Staging in an intercalation compound, with V₄, V₅, V₆, V₇ and μ

Each gallery of an infinite layered host is empty or full, n = 0 or 1, and full galleries must be at least 4 apart. The energy is the sum over i of w = V₄nᵢ₋₄nᵢ + V₅nᵢ₋₅nᵢ + V₆nᵢ₋₆nᵢ + V₇nᵢ₋₇nᵢ − μnᵢ. Bound the least energy per gallery, E₀, over all sequences, for (V₄, V₅, V₆, V₇, μ) = (3, 3, 1, 1, 4), (1, 1, 1, −2, 5) and (−4, 1, −1, 3, 3).

A sequence is a walk v → v′ on 14 states, the last seven symbols, and w(x) is the cost of appending x, with × if that is forbidden. For any function u, u(v′) − u(v) telescopes, so E₀ ≥ min [w + u(v′) − u(v)] over all steps. Any cycle's mean cost is an upper bound, and the best u reaches the minimum mean cycle.

For (3, 3, 1, 1, 4), no step is cheaper than appending 1 to 0000000, so E₀ ≥ −4. Let fₖ(v) = min [w + fₖ₋₁(v′)], with f₀ = 0, be the least cost of k steps from v.

v | w(0) | w(1) | f₁ | f₂ | f₃ | f₄ | f₅
0000000 | 0 | −4 | −4 | −4 | −4 | −4 | −5
0000001 | 0 | × | 0 | 0 | 0 | −1 | −1
0000010 | 0 | × | 0 | 0 | −1 | −1 | −3
0000100 | 0 | × | 0 | −1 | −1 | −3 | −3
0001000 | 0 | −1 | −1 | −1 | −3 | −3 | −4
0010000 | 0 | −1 | −1 | −3 | −3 | −4 | −4
0010001 | 0 | × | 0 | 0 | 0 | −1 | −1
0100000 | 0 | −3 | −3 | −3 | −4 | −4 | −4
0100001 | 0 | × | 0 | 0 | 0 | −1 | −1
0100010 | 0 | × | 0 | 0 | −1 | −1 | −3
1000000 | 0 | −3 | −3 | −4 | −4 | −4 | −4
1000001 | 0 | × | 0 | 0 | 0 | −1 | −1
1000010 | 0 | × | 0 | 0 | −1 | −1 | −3
1000100 | 0 | × | 0 | −1 | −1 | −3 | −3

Cutting the walk into free pieces of k steps gives E₀ ≥ min fₖ/k = −4, −2, −4/3, −1, −1. Karp's algorithm finds the cycle (000001), which gives E₀ ≤ −1/2, leaving gaps of 700%, 300%, 167%, 100%, 100%. Gaps are relative to the full range of the energy per gallery, from the minimum to the maximum mean cycle, 1/2. Take u = min [fₖ + (1/2)k] over k = 0 to 5. Then no excess Δ = w + u(v′) − u(v) + 1/2 is negative:

v | u | Δ(0) | Δ(1)
0000000 | −7/2 | 1/2 | 0
0000001 | 0 | 0 | ×
0000010 | −1/2 | 0 | ×
0000100 | −1 | 0 | ×
0001000 | −3/2 | 0 | 1
0010000 | −2 | 0 | 3/2
0010001 | 0 | 0 | ×
0100000 | −5/2 | 0 | 0
0100001 | 0 | 0 | ×
0100010 | −1/2 | 0 | ×
1000000 | −3 | 0 | 1/2
1000001 | 0 | 0 | ×
1000010 | −1/2 | 0 | ×
1000100 | −1 | 0 | ×

Δ vanishes along 1000001 → 0000010 → 0000100 → 0001000 → 0010000 → 0100000 → 1000001, which repeats (000001), which is stage 6, so E₀ = (V₆ − μ)/6 = −1/2. Other cycles, such as (00000001), have no excess either. In all, 10 steps on 9 states lie on such cycles. The largest eigenvalue of their adjacency matrix is the root 1.1049 of x⁸ − x² − 1, whose logarithm, 0.100, is the residual entropy per gallery. Now vary μ alone. As E₀ is concave, certificates at the crossings and limits (not shown) prove the whole table.

a ground state | E₀ | range
(0) | 0 | μ ≤ 0
(00000001) | −μ/8 | 0 ≤ μ ≤ 4
(000001) | (1 − μ)/6 | 4 ≤ μ ≤ 7
(0001) | (3 − μ)/4 | μ ≥ 7

For (1, 1, 1, −2, 5), no step is cheaper than appending 1 to 1000000, so E₀ ≥ −2 − 5 = −7.

v | w(0) | w(1) | f₁ | f₂ | f₃ | f₄
0000000 | 0 | −5 | −5 | −5 | −5 | −5
0000001 | 0 | × | 0 | 0 | 0 | −4
0000010 | 0 | × | 0 | 0 | −4 | −4
0000100 | 0 | × | 0 | −4 | −4 | −4
0001000 | 0 | −4 | −4 | −4 | −4 | −7
0010000 | 0 | −4 | −4 | −4 | −7 | −7
0010001 | 0 | × | 0 | 0 | 0 | −4
0100000 | 0 | −4 | −4 | −7 | −7 | −7
0100001 | 0 | × | 0 | 0 | 0 | −4
0100010 | 0 | × | 0 | 0 | −4 | −4
1000000 | 0 | −7 | −7 | −7 | −7 | −7
1000001 | 0 | × | 0 | 0 | 0 | −4
1000010 | 0 | × | 0 | 0 | −4 | −4
1000100 | 0 | × | 0 | −4 | −4 | −4

So E₀ ≥ min fₖ/k = −7, −7/2, −7/3, −7/4. Karp's algorithm finds the cycle (0001), which gives E₀ ≤ −1, leaving gaps of 600%, 250%, 133%, 75%. Gaps are relative to the full range, 1. Take u = min [fₖ + k] over k = 0 to 4. Then no excess Δ = w + u(v′) − u(v) + 1 is negative:

v | u | Δ(0) | Δ(1)
0000000 | −4 | 1 | 0
0000001 | 0 | 0 | ×
0000010 | −1 | 0 | ×
0000100 | −2 | 0 | ×
0001000 | −3 | 0 | 0
0010000 | −4 | 0 | 1
0010001 | 0 | 0 | ×
0100000 | −5 | 0 | 2
0100001 | 0 | 0 | ×
0100010 | −1 | 0 | ×
1000000 | −6 | 3 | 0
1000001 | 0 | 0 | ×
1000010 | −1 | 0 | ×
1000100 | −2 | 0 | ×

Δ vanishes along 0010001 → 0100010 → 1000100 → 0001000 → 0010001, which repeats (0001), which is stage 4, so E₀ = (V₄ − μ)/4 = −1. Other cycles, such as (0000001), have no excess either. In all, 11 steps on 10 states lie on such cycles. The largest eigenvalue of their adjacency matrix is the root 1.1382 of x⁷ − x³ − 1, whose logarithm, 0.129, is the residual entropy per gallery. Now vary μ alone.

a ground state | E₀ | range
(0) | 0 | μ ≤ −2
(0000001) | (−2 − μ)/7 | −2 ≤ μ ≤ 5
(0001) | (1 − μ)/4 | μ ≥ 5

For (−4, 1, −1, 3, 3), no step is cheaper than appending 1 to 0001000, so E₀ ≥ −4 − 3 = −7.

v | w(0) | w(1) | f₁ | f₂ | f₃ | f₄
0000000 | 0 | −3 | −3 | −3 | −3 | −3
0000001 | 0 | × | 0 | 0 | 0 | −7
0000010 | 0 | × | 0 | 0 | −7 | −7
0000100 | 0 | × | 0 | −7 | −7 | −7
0001000 | 0 | −7 | −7 | −7 | −7 | −7
0010000 | 0 | −2 | −2 | −4 | −4 | −4
0010001 | 0 | × | 0 | 0 | 0 | −7
0100000 | 0 | −4 | −4 | −4 | −4 | −4
0100001 | 0 | × | 0 | 0 | 0 | −7
0100010 | 0 | × | 0 | 0 | −7 | −7
1000000 | 0 | 0 | 0 | −3 | −3 | −3
1000001 | 0 | × | 0 | 0 | 0 | −7
1000010 | 0 | × | 0 | 0 | −7 | −7
1000100 | 0 | × | 0 | −7 | −7 | −7

So E₀ ≥ min fₖ/k = −7, −7/2, −7/3, −7/4. Karp's algorithm finds the cycle (0001), which gives E₀ ≤ −7/4, leaving gaps of 300%, 100%, 33%, 0. Gaps are relative to the full range, 7/4. Take u = min [fₖ + (7/4)k] over k = 0 to 4. Then no excess Δ = w + u(v′) − u(v) + 7/4 is negative:

v | u | Δ(0) | Δ(1)
0000000 | −5/4 | 7/4 | 0
0000001 | 0 | 0 | ×
0000010 | −7/4 | 0 | ×
0000100 | −7/2 | 0 | ×
0001000 | −21/4 | 13/2 | 0
0010000 | −1/2 | 0 | 1/4
0010001 | 0 | 0 | ×
0100000 | −9/4 | 4 | 0
0100001 | 0 | 0 | ×
0100010 | −7/4 | 0 | ×
1000000 | 0 | 1/2 | 7/4
1000001 | 0 | 0 | ×
1000010 | −7/4 | 0 | ×
1000100 | −7/2 | 0 | ×

Δ vanishes along 0010001 → 0100010 → 1000100 → 0001000 → 0010001, which repeats (0001), which is stage 4, so E₀ = (V₄ − μ)/4 = −7/4. No other cycle ties. A cheapest fault, …(0001) 0000010001 (0001)…, pays 13/2 on 0001000 → 0010000. Now vary μ alone.

a ground state | E₀ | range
(0) | 0 | μ ≤ −4
(0001) | (−4 − μ)/4 | μ ≥ −4